Exactly solvable pieces for the SU(3) Heisenberg model on the square-kagome lattice with the diagonals of its squares, J = (1, 1, 1)

SU(3) spins, each with three colours, sit on the infinite square-kagome lattice with the diagonals of its squares. Its 2D cell has six sites (A1 to A4, B1, B2), and B2(−1,0) is B2 shifted by (−1,0) cells. Each cell's 14 bonds form three symmetry classes:
class 1, J₁ = 1: A1–B1, A1–B2(−1,0), A2–B1(0,−1), A2–B2, A3–B1(0,−1), A3–B2(−1,0), A4–B1, A4–B2 (making a connected net)
class 2, J₂ = 1: A1–A3, A1–A4, A2–A3, A2–A4 (making squares)
class 3, J₃ = 1: A1–A2, A3–A4 (diagonals, making dimers)
H = Σ J Pᵢⱼ counts each bond once, and Pᵢⱼ swaps two sites' colours. Bound the ground-state energy per site, e.

Decimal bounds are rounded outwards (lower ones down, upper ones up). Gaps and percentages come from the printed numbers.

Let pₖ be the mean of ⟨P⟩ over class k. The classes have 4/3, 2/3 and 1/3 bonds per site, so e = (4/3)p₁ + (2/3)p₂ + (1/3)p₃. An operator inequality on a small piece, averaged over its symmetry copies, constrains p₁, p₂ and p₃ in any state. Minimizing e under such constraints gives a lower bound. A piece's sites are numbered as listed. The sum C of all swaps within a set equals Σ (column − row) over the boxes of its Young diagram, which has at most three rows, and subsets' diagrams combine by the Littlewood–Richardson rule. Diagrams are given by row lengths, in the order of the C terms.

Single bonds allow −1 ≤ p₁, p₂, p₃ ≤ 1, so e ≥ −7/3, with the optimum p = (−1, −1, −1).

Stars.
(a) On the four-arm star {B1, A1, A4, A2(0,1), A3(0,1)}, P₁₂+P₁₃+P₁₄+P₁₅ = C(1…5) − C(2…5) has minimum −2, at [2,2,1] [2,2] (C = −2, 0) and [3,1,1] [3,1] (C = 0, 2), and next −1, at [4,1] [4] (C = 5, 6). Its four bonds of class 1 give 4p₁ ≥ −2, which the last optimum's −4 violates.
(b) On the five-arm star {A1, A2, A3, A4, B1, B2(−1,0)}, P₁₂+P₁₃+P₁₄+P₁₅+P₁₆ = C(1…6) − C(2…6) has minimum −2, at [3,2,1] [3,2] (C = 0, 2) and [4,1,1] [4,1] (C = 3, 5), and next −1, for example at [2³] [2,2,1] (C = −3, −2). Its bonds 1–5, 1–6 (class 1), 1–3, 1–4 (class 2) and 1–2 (class 3) give 2p₁ + 2p₂ + p₃ ≥ −2, which the last optimum's −5 violates.
By (a) and (b), e = (1/6)(4p₁) + (1/3)(2p₁ + 2p₂ + p₃) ≥ −1/3 − 2/3 = −1, now at p = (−1/2, −1/2, 0).

Simplices.
(c) On the tetrahedron {A1, A2, A3, A4}, P₁₂+P₁₃+P₁₄+P₂₃+P₂₄+P₃₄ = C(1…4) has minimum −2, at [2,1,1], and next 0, at [2,2]. Its bonds 1–3, 1–4, 2–3, 2–4 (class 2) and 1–2, 3–4 (class 3) give 4p₂ + 2p₃ ≥ −2, which the last optimum's −2 just meets.
They gain nothing, as p = (−1/2, −1/2, 0) still satisfies both inequalities kept for these pieces. The other is 2p₁ + p₂ ≥ −3, from equal weights on the triangle {A1, A4, B1}.

Complete multipartite pieces.
(d) On the square {A1, A2, A3, A4} (opposite corners first), P₁₃+P₁₄+P₂₃+P₂₄ = C(1…4) − C(3,4) − C(1,2) has minimum −2, at [2,1,1] [2] [1,1] (C = −2, 1, −1) and [2,2] [2] [2] (C = 0, 1, 1), up to swapping like groups of sites, and next 0, for example at [2,1,1] [1,1] [1,1] (C = −2, −1, −1). Its four bonds of class 2 give 4p₂ ≥ −2, which the last optimum's −2 just meets.
They gain nothing, as p = (−1/2, −1/2, 0) still satisfies all 4 inequalities kept for these pieces. The others aren't listed here.

Pieces with weighted inner bonds gain nothing, as p = (−1/2, −1/2, 0) still satisfies all 49 inequalities kept for these pieces, which aren't listed here.

Trial states give upper bounds.
A group of n sites, antisymmetrized in n colours, has P = −1 inside. Between groups of n and m sites with s colours in common, ⟨P⟩ = s/(nm).
Colour {A1, A3} with 1,2, {A2, B2} with 1,3 and {A4, B1} with 2,3, and repeat in every cell. Then p₁ = (2 × (−1) + 6 × 1/4)/8 = −1/16, p₂ = (−1 + 3 × 1/4)/4 = −1/16 and p₃ = 1/4, so e ≤ −1/24 < −0.0416.
Colour {A1, A3, B2(−1,0)} with 1,2,3, {A2, A4, B2} with 1,2,3, {B1, A2(0,1), A3(0,1)} with 1,2,3 and {A1(0,1), A4(0,1), B1(0,1)} with 1,2,3, and repeat by (1,1) and (1,−1). Then p₁ = (8 × (−1) + 8 × 1/3)/16 = −1/3, p₂ = (4 × (−1) + 4 × 1/3)/8 = −1/3 and p₃ = 1/3, so e ≤ −5/9 < −0.5555.
Random colours have e = 7/9, and the second state gains 4/3 on that.

Each row keeps the pieces above it, except in the last column. Gaps run from the exact fractions above to the −5/9 of the second state, relative to that gain.
pieces added | inequalities kept for these pieces (the strongest for each left side) | e ≥ | gap | e ≥ from these and single bonds
single bonds | 6 | −2.3334 | 133% | −2.3334
stars | 13 | −1.0000 | 33% | −1.0000
simplices | 2 | −1.0000 | 33% | −1.6667
complete multipartite pieces | 4 | −1.0000 | 33% | −1.5000
pieces with weighted inner bonds | 49 | −1.0000 | 33% | −1.2667
The last column also rests on:
  2p₁ + p₂ + p₃ ≥ −2, from equal weights on the square {A1, A3, A2, B2(−1,0)} (opposite corners first)
  4p₁ − p₂ ≥ −3, from weights 2 (1–2, 1–3) and −1 (2–3) on the triangle {B1, A1, A4}
  4p₁ + 3p₂ + p₃ ≥ −4, from weights 2 (3–4, 3–5) and 1 (1–2, 1–3, 1–4, 1–5) on the 5-site piece {A1, B1, A3, A2, B2(−1,0)}
  4p₁ + 5p₂ + 4p₃ ≥ −5, from weights 2 (1–3, 1–4, 1–5, 2–3, 2–4, 2–5) and 1 (1–2) on the 5-site piece {A1, A3, A2, A4, B2(−1,0)}
  for simplices, e = (4/3)p₁ + (1/6)(4p₂ + 2p₃) ≥ −4/3 − 1/3 = −5/3
  for complete multipartite pieces, e = (2/3)p₁ + (1/12)(4p₂) + (1/3)(2p₁ + p₂ + p₃) ≥ −2/3 − 1/6 − 2/3 = −3/2
  for pieces with weighted inner bonds, e = (1/10)(4p₁ − p₂) + (1/5)(4p₁ + 3p₂ + p₃) + (1/30)(4p₁ + 5p₂ + 4p₃) ≥ −3/10 − 4/5 − 1/6 = −19/15
Of the inequalities kept in all rows together, 59 aren't printed above, as no bound in the table needs them.

So −1.0000 ≤ e ≤ −0.5555. The second state leaves slack 2/3 in (a) and 1 in (b). Multiplied by 1/6 and 1/3, that is 25% and 75% of the gap of 4/9. With e ≤ −5/9, single bonds and the lettered inequalities force −0.500 ≤ p₁ ≤ −0.166; −0.500 ≤ p₂ ≤ 0.667. Separable pairs have p₁ ≥ 0, so there are entangled bonds in class 1.

With unweighted pieces alone, the bound depends on the number of colours as follows:
colours | inequalities that decide | e ≥
2 | 2p₁ + p₃ ≥ −1 (three-arm star); 2p₁ + p₂ ≥ 0 (triangle); 2p₂ + p₃ ≥ 0 (triangle) | −2/9
3 | 4p₁ ≥ −2 (four-arm star); 2p₁ + 2p₂ + p₃ ≥ −2 (five-arm star) | −1
4 | 4p₁ ≥ −3 (four-arm star); 2p₁ + 2p₂ + p₃ ≥ −3 (five-arm star) | −3/2
5 | p₁ ≥ −1 (bond); 2p₁ + 2p₂ + p₃ ≥ −4 (five-arm star) | −2
6 or 8 | p₁ ≥ −1 (bond); p₂ ≥ −1 (bond); p₃ ≥ −1 (bond) | −7/3